Ising model on the stuffed kagome lattice, with J₁, J₁′, J₂′, W and h

The infinite stuffed kagome lattice consists of the integer points (x, y), of type A where x and y are both even and B elsewhere, with metric R² = x² + xy + y². Each site has a spin σ = ±1, and H = Σ J σᵢσⱼ + Σ W σᵢσⱼσₖ − Σ h σᵢ, counting each pair once, with couplings labelled by symmetry class. W acts on every image of the equilateral triangle (0,0), (1,0), (0,1) (3/2 per site).

class | R² | example | pairs per site
1 | 1 | (0,0) to (1,0), A–B | 3/2
1′ | 1 | (1,0) to (0,1), B–B | 3/2
2′ | 3 | (−1,0) to (0,1), B–B | 3/2

Bound the ground-state energy per site, E₀, for (J₁, J₁′, J₂′, W, h) = (−12, 4, −1, 6, 9), (5, 4, −2, −1, 2) and (12, −5, 12, −6, 45).

With spatial averages M = ⟨σ⟩, C = ⟨σᵢσⱼ⟩ and T = ⟨σᵢσⱼσₖ⟩, the energy per site is E = (3/2)J₁C₁ + (3/2)J₁′C₁′ + (3/2)J₂′C₂′ + (3/2)WT − (1/4)hM_A − (3/4)hM_B. An inequality that holds in every state of a small cluster can be averaged over all the cluster's symmetry images. That makes it a linear constraint on these moments in any configuration, periodic or not. Below, a, b, c, … are the values on a cluster's sites, in order, and brackets give the classes of their pairs. Each step adds a constraint that the last optimum violates, and minimizes E again. The steps were picked from a wider search, with the final certificate known.

For (−12, 4, −1, 6, 9), E = −(9/4)M_A − (27/4)M_B − 18C₁ + 6C₁′ − (3/2)C₂′ + 9T. Term by term, E ≥ −87/2 at the moments (M_A, M_B, C₁, C₁′, C₂′, T) = (1, 1, 1, −1, 1, −1).
On the pair a (1,0), b (0,1) [types BB; in class 1′], L₁ = ⟨(1−a)(1−b)⟩ = 1 − 2M_B + C₁′ ≥ 0. It was −2 at the last optimum; now linear programming gives E ≥ −147/4 at (1, 0, 1, −1, 1, −1).
On (0,0), (1,0) [types AB; in class 1], L₂ = ⟨(1−a)(1+b)⟩ = 1 − M_A + M_B − C₁ ≥ 0. It was −1; now E ≥ −69/2 at (0, 0, 1, −1, 1, −1).
On the equilateral triangle a (0,0), b (1,0), c (0,1) [types ABB; ab, ac in class 1; bc in 1′], ⟨(b+c−a)²⟩ = 3 − 4C₁ + 2C₁′ ≥ 1, as the sum is odd, so L₃ = 1 − 2C₁ + C₁′ ≥ 0. It was −2; now E ≥ −63/2 at (1, 1, 1, 1, 1, −1).
On (0,0), (1,0), (0,1) [types ABB; ab, ac in 1; bc in 1′; abc in T], L₄ = ⟨(1+a)(1−b)(1−c)⟩ = 1 + M_A − 2M_B − 2C₁ + C₁′ + T ≥ 0. It was −2; now E ≥ −153/8 at (1, 1/2, 1/2, 1, 1, −1).
On (0,0), (1,0), (0,1) [types ABB; bc in class 1′; abc in T], ⟨(1−a)(1−b)(1+c) + (1−a)(1+b)(1−c)⟩ = 2 − 2M_A − 2C₁′ + 2T, so L₅ = 1 − M_A − C₁′ + T ≥ 0. It was −2; now E ≥ −75/4 at (1, 0, 0, −1, 1, −1).
On (1,0), (0,1), (1,1) [types BBB; all pairs in class 1′], (a+b+c)² ≥ 1 gives L₆ = 1 + 3C₁′ ≥ 0. It was −2; now E ≥ −17 at (1, 1/3, 1/3, −1/3, 1, −1/3).
The certificate is E + 17 = (45/8)L₃ + (27/8)L₄ + (45/8)L₅ + (7/8)L₆ + (3/2)(1 − C₂′), in which no term is negative. From above, a search of periodic cells suggests σ = +1 only at (0,0), (0,1), (3,1), (0,2), (1,2), with periods (2,2), (−2,4) (12-site √3×√3 cell). Per cell 6 of 18, 12 of 18 and 0 of 18 pairs are antiparallel, and the moments are (1/3, −1/3, 1/3, −1/3, 1, −1), so E₀ = −17.
Relative to the ordering energy (a uniformly random configuration’s energy minus this one’s), 17, the gap went 156%, 116%, 103%, 85%, 13%, 10%, 0, and dropping one constraint reopens it to 59% (L₄), 13% (L₅) or 10% (L₆). Dropping just L₃ costs nothing. The simpler choice of σ = −1 only at (1,0), with periods (2,0), (0,2) (4-site cell) has moments (1, 1/3, 1/3, −1/3, −1/3, −1/3), so the certificate's nonzero term is 1 − C₂′ = 4/3, and it lies (3/2)·(4/3) = 2 above the lower bound.

For (5, 4, −2, −1, 2), E = −(1/2)M_A − (3/2)M_B + (15/2)C₁ + 6C₁′ − 3C₂′ − (3/2)T. With L₁ to L₆, E ≥ −15 at (1, 1/3, −1, −1/3, 1, 1).
On the sites of L₂, L₇ = ⟨(1−a)(1−b)⟩ = 1 − M_A − M_B + C₁ ≥ 0. It was −4/3; now E ≥ −43/3 at (−1/3, 1/3, −1, −1/3, 1, 1).
On the sites of L₃, (a+b+c)² ≥ 1 gives L₈ = 1 + 2C₁ + C₁′ ≥ 0. It was −4/3; now E ≥ −29/3 at (1/3, 1/3, −1/3, −1/3, 1, 1).
On the sites of L₄, L₉ = ⟨(1−a)(1−b)(1−c)⟩ = 1 − M_A − 2M_B + 2C₁ + C₁′ − T ≥ 0. It was −2; now E ≥ −17/2 at (−1, 0, −1/3, −1/3, 1, 1).
On the sites of L₂, L₁₀ = ⟨(1+a)(1+b)⟩ = 1 + M_A + M_B + C₁ ≥ 0. It was −1/3; now E ≥ −25/3 at (−1/3, −1/3, −1/3, −1/3, 1, 1).
The certificate is E + 25/3 = (5/6)L₆ + (5/2)L₈ + L₉ + (1/2)L₁₀ + 3(1 − C₂′) + (1/2)(1 − T). Take σ = +1 only where x − y ≡ 0 mod 3 (12-site √3×√3 cell). Per cell 12 of 18, 12 of 18 and 0 of 18 pairs are antiparallel, which matches the optimum, so E₀ = −25/3.
Relative to the ordering energy, 25/3, the gap went 80%, 72%, 16%, 2.0%, 0, and dropping one constraint reopens it to 20% (L₆), 32% (L₈), 16% (L₉) or 2.0% (L₁₀). For general couplings the multipliers are (12J₁′ + h − 6J₁)/24 on L₆, (6J₁ − 5h)/8 on L₈, h/2 on L₉, h/4 on L₁₀, −3J₂′/2 on (1 − C₂′) and (−3W − h)/2 on (1 − T). Varying h alone, the proof holds for 0 ≤ h ≤ 3.

For (12, −5, 12, −6, 45), E = −(45/4)M_A − (135/4)M_B + 18C₁ − (15/2)C₁′ + 18C₂′ − 9T. With L₁ to L₁₀, E ≥ −123/2 at (1, 1, 1, 1, −1, 1).
On (−1,0), (0,1) [types BB; in class 2′], L₁₁ = ⟨(1−a)(1−b)⟩ = 1 − 2M_B + C₂′ ≥ 0. It was −2; now E ≥ −183/4 at (1, 0, 0, 1, −1, 1).
On (1,0), (−1,1), (0,1) [types BBB; ac, bc in 1′; ab in 2′], (a+b−c)² ≥ 1 gives L₁₂ = 1 − 2C₁′ + C₂′ ≥ 0. It was −2; now E ≥ −117/4 at (1, 0, 0, 0, −1, 0).
On (1,−1), (−1,0), (0,1) [types BBB; all pairs in class 2′], (a+b+c)² ≥ 1 gives L₁₃ = 1 + 3C₂′ ≥ 0. It was −2; now E ≥ −28 at (1, 1/3, 1/3, 1/3, −1/3, 1/3).
The certificate is E + 28 = 9L₉ + (63/8)L₁₁ + (33/4)L₁₂ + (5/8)L₁₃ + (9/4)(1 − M_A). Take σ = −1 only where y ≡ 1 mod 4 (8-site cell). Per cell 4 of 12, 4 of 12 and 8 of 12 pairs are antiparallel, which matches the optimum, so E₀ = −28.
Relative to the ordering energy, 28, the gap went 120%, 63%, 4.5%, 0, and dropping one constraint reopens it to 46% (L₉), 19% (L₁₁), 39% (L₁₂) or 4.5% (L₁₃). For general couplings the multipliers are (3J₁ + 6W)/2 on L₇, −3W/2 on L₉, (3h − 6J₁)/8 on L₁₁, (−3J₁′ − 3W)/4 on L₁₂, (2J₁ + 2J₁′ + 4J₂′ + 2W − h)/8 on L₁₃ and (h − 6J₁ − 6W)/4 on (1 − M_A). Varying J₂′ alone, the proof holds for J₂′ ≥ 43/4. Below 43/4 the structure is beaten by σ = +1 everywhere, with moments (1, 1, 1, 1, 1, 1).

The searches whose results were kept took 0.4 s.